Spectral gap of wires joined as a Petersen graph

The wires are AB, AE, AF, BC, BG, CD, CH, DI, EJ, FH, FI, GJ of length 1; DE, GI, HJ of length 2. The Hamiltonian is −d²/dx², with ψ continuous and outgoing slopes that add up to zero at each vertex, so λ₁ = 0. Bound the gap λ₂. How far does it rise when two vertices are merged?

Bounds are rounded outwards (lower ones down, upper ones up). Percentages and ratios come from the printed bounds.

No single cut disconnects the graph, so rearrangement compares it with a ring of the same length 18: λ₂ ≥ π²/81 ≥ 0.121.

From above, take ψ linear on each wire, with A = 1, B = 1, C = −3, D = −5, E = 4, F = −3, G = 4, H = −1, I = −5, J = 7.

wire | ℓ | ∫ψ′² | ∫ψ | ∫ψ²
AB | 1 | 0 | 1 | 1
AE | 1 | 9 | 5/2 | 7
AF | 1 | 16 | −1 | 7/3
BC | 1 | 16 | −1 | 7/3
BG | 1 | 9 | 5/2 | 7
CD | 1 | 4 | −4 | 49/3
CH | 1 | 4 | −2 | 13/3
DE | 2 | 81/2 | −1 | 14
DI | 1 | 0 | −5 | 25
EJ | 1 | 9 | 11/2 | 31
FH | 1 | 4 | −2 | 13/3
FI | 1 | 4 | −4 | 49/3
GI | 2 | 81/2 | −1 | 14
GJ | 1 | 9 | 11/2 | 31
HJ | 2 | 32 | 6 | 86/3
all | 18 | 197 | 2 | 614/3

With its mean removed, λ₂ ≤ 197/(614/3 − 2²/18) = 1773/1840 ≤ 0.9636.

On all such functions, ∫ψ′² − 0.96∫ψ² has the diagonal (2.04, 2.04, 2.04, 1.22, 1.22, 2.04, 1.22, 1.22, 1.22, 1.22) and the off-diagonals −1.16 for ℓ = 1 and −0.82 for ℓ = 2. Of its pivots 2.04, 1.38, 1.07, −0.043, 46.8, 1.81, 0.843, 0.740, 0.951, 0.011, one is negative, so these functions' gap exceeds 0.96. The rest of a general ψ vanishes at the vertices, adds its energy without a cross term, and costs at least π²/4. By Cauchy–Schwarz, 1/λ₂ ≤ 1/0.96 + 4/π², so λ₂ ≥ 0.6911. Dividing the wires into equal elements, the same two arguments give:

length | nodes | lower | upper | width/upper | time
1 | 13 | 0.841 | 0.920 | 8.6% | 1 ms
1/2 | 31 | 0.853 | 0.873 | 2.3% | 2 ms
1/4 | 67 | 0.8560 | 0.8608 | 0.56% | 4 ms
1/8 | 139 | 0.8566 | 0.8579 | 0.15% | 10 ms

On a wire of length ℓ, a solution of energy k² is fixed by its end values, which allows an exact count. The number of levels below k² is Σ⌊kℓ/π⌋ plus the number of negative Gaussian pivots of the vertex matrix with diagonal Σ cot kℓ and off-diagonals −1/sin kℓ.

Here every kℓ is below π, so only the pivots count.

k | pivots, A to J | count
0.92568 | 2.26, 1.56, 1.26, −0.030, 84.1, 1.85, 0.637, 0.550, 0.797, 2.0×10⁻⁵ | 1
0.92569 | 2.26, 1.56, 1.26, −0.030, 83.9, 1.85, 0.637, 0.550, 0.796, −0.00010 | 2

The count alone gives 0.856883 ≤ λ₂ ≤ 0.856902, and its lower bound is 7.1 times the first one.

Merging is one constraint, so the new gap lies between λ₂ and λ₃. The same count gives λ₃ ≤ 0.9383, and is repeated for eight of the 45 pairs, starting where the trial ψ differs most.

merged | trial ψ at its vertices | new λ₂ ≥ | new λ₂ ≤ | change of midpoint
D with J | −5, 7 | 0.93239 | 0.93240 | +8.8%
E with I | 4, −5 | 0.89100 | 0.89101 | +4.0%
F with G | −3, 4 | 0.87091 | 0.87092 | +1.6%
B with J | 1, 7 | 0.90818 | 0.90819 | +6.0%
B with F | 1, −3 | 0.86749 | 0.86750 | +1.2%
B with G | 1, 4 | 0.86222 | 0.86223 | +0.62%
C with H | −3, −1 | 0.88722 | 0.88723 | +3.5%
C with F | −3, −3 | 0.85688 | 0.85689 | unresolved

Among these, the largest rise is 8.8%, for D with J.